Is there a bond in the 15tδ state of CH⁶⁺?

An electron in ℝ³ has H = −½Δ − 6/r_A − 1/r_B in atomic units, with A and B fixed R apart. In ξ = (r_A+r_B)/R and η = (r_B−r_A)/R, the level that becomes 15t in the united atom, 15tδ, has axial angular momentum m = 2, no node in ξ and 12 nodes in η. With its energy E(R), does W = E + 6/R have a well, or dip under its limit at infinite R?

Bounds are rounded outwards (lower ones down, upper ones up), with the well's depth rounded down and distances after "good to" up. The percentage comes from the printed numbers.

The levels 3dδ, 4fδ, … differ only in η nodes and never cross. At large R the first 12 go to A's n = 3 to 14, so 15tδ ends at −2/25 on A, with n = 15 and parabolic numbers n₁ = 0, n₂ = 12. There W ≈ −2/25 + 5/R − 45/R² − 2000/R³ (uncertified), which repels at long range through the charges 1 and 5 of the fragments.

With E = −2p²/R², 2r_Ar_B(H−E) is the sum of X = −∂(ξ²−1)∂ + 4/(ξ²−1) + p²(ξ²−1) − 7Rξ on ξ > 1 and Y = −∂(1−η²)∂ + 4/(1−η²) + p²(1−η²) − 5Rη on |η| < 1. X's lowest eigenvalue α and Y's 13th β grow with p and cancel at the level, so 15tδ lies above a trial energy exactly when α + β > 0 there. On Laguerre and Legendre series, X and Y are diagonal plus a sum of squares. Dropping the squares beyond a cut gives exact floors under α and β, and zeroing the coefficients beyond it gives ceilings.
An uncertified scan of the curve suggests three distances, and their energies the trial value W = −0.055543, where p² = 3R + 0.0277715R²:
R = 120, p² ≈ 759.91: α ≥ −724 and β ≥ 732, so α + β ≥ 8.
R = 130, p² ≈ 859.34: α ≤ −783.508 and β ≤ 783.506, so α + β ≤ −0.002.
R = 140, p² ≈ 964.32: α ≥ −843.685 and β ≥ 843.688, so α + β ≥ 0.003.
So W is under −0.055543 at 130 but above it at 120 and 140, and has a minimum between. Shorter cuts at N Laguerre and L Legendre terms show how many that takes:
N | L | W(120) ≥ | W(130) ≤ | W(140) ≥ | well? | time
2 | 29 | −0.1309706 | −0.0443694 | −0.2147707 | undecided | 20 ms
2 | 32 | −0.0753325 | −0.0502898 | −0.1171075 | undecided | 20 ms
3 | 35 | −0.0559818 | −0.0544869 | −0.0752384 | undecided | 30 ms
3 | 38 | −0.0545760 | −0.0555387 | −0.0558077 | undecided | 30 ms
4 | 41 | −0.0541128 | −0.0555441 | −0.0555440 | yes | 30 ms
5 | 45 | −0.0541036 | −0.0555443 | −0.0555415 | yes | 40 ms

Closer triples narrow it. W(126) is at least 0.00040 under W(124) and 1.0×10⁻⁶ under W(128). W(125.8) is at least 7.3×10⁻⁶ under W(125.6) and 1.1×10⁻⁷ under W(126). W(125.64) is at least 2.5×10⁻⁶ under W(125.62) and 1.1×10⁻⁸ under W(125.66). So a minimum lies within 0.02 of 125.64, where W ≤ −0.05554654.

Here are more enclosures along 15tδ. The kinetic energy T, and W's slope, which the virial theorem gives as −(W+T)/R from unrounded values, are uncertified.
R | E | W + 2/25 | T | slope
75 | [−0.1212, −0.1211] | [0.0388, 0.0389] | 0.0661 | −0.00033
100 | [−0.10820, −0.10819] | [0.03180, 0.03181] | 0.0804 | −0.00032
126 | [−0.1031654, −0.1031653] | [0.0244536, 0.0244538] | 0.0555 | 5.9×10⁻⁷
153 | [−0.0947562, −0.0947561] | [0.0244594, 0.0244596] | 0.0555 | 4×10⁻⁹
200 | [−0.086451, −0.086450] | [0.023549, 0.023550] | 0.0781 | −0.00011

To cover the gaps between these points, note that the product RE falls as R grows, with slope −T. So a floor under E at R keeps W ≥ −0.055552 inwards as far as (RE + 6)/(−0.055552):
E(153) ≥ −0.094757 gives RW ≥ −8.497821, good to 152.971.
E(152.971) ≥ −0.094764 gives RW ≥ −8.496143844, good to 152.941.
E(152.941) ≥ −0.094772 gives RW ≥ −8.494524452, good to 152.912.
E(152.912) ≥ −0.094779 gives RW ≥ −8.492846448, good to 152.882.
E(152.882) ≥ −0.094787 gives RW ≥ −8.491226134, good to 152.852.
E(152.852) ≥ −0.094795 gives RW ≥ −8.48960534, good to 152.823.
E(152.823) ≥ −0.094802 gives RW ≥ −8.487926046, good to 152.793.
E(152.793) ≥ −0.09481 gives RW ≥ −8.48630433, good to 152.764.
E(152.764) ≥ −0.094817 gives RW ≥ −8.484624188, good to 152.734.
E(152.734) ≥ −0.094825 gives RW ≥ −8.48300155, good to 152.704.
In all, 1253 steps reach 0, the shortest 0.012 long at R = 126.

So the least W for R ≤ 153 is in [−0.055552, −0.05554654], a gap of 91% of the depth 6.03×10⁻⁶ that comes next. Leaving the well outwards costs at least 6.03×10⁻⁶ hartree, as W(153) ≥ −0.05554051. Its bottom is at least 0.024 above −2/25, so this well is only metastable.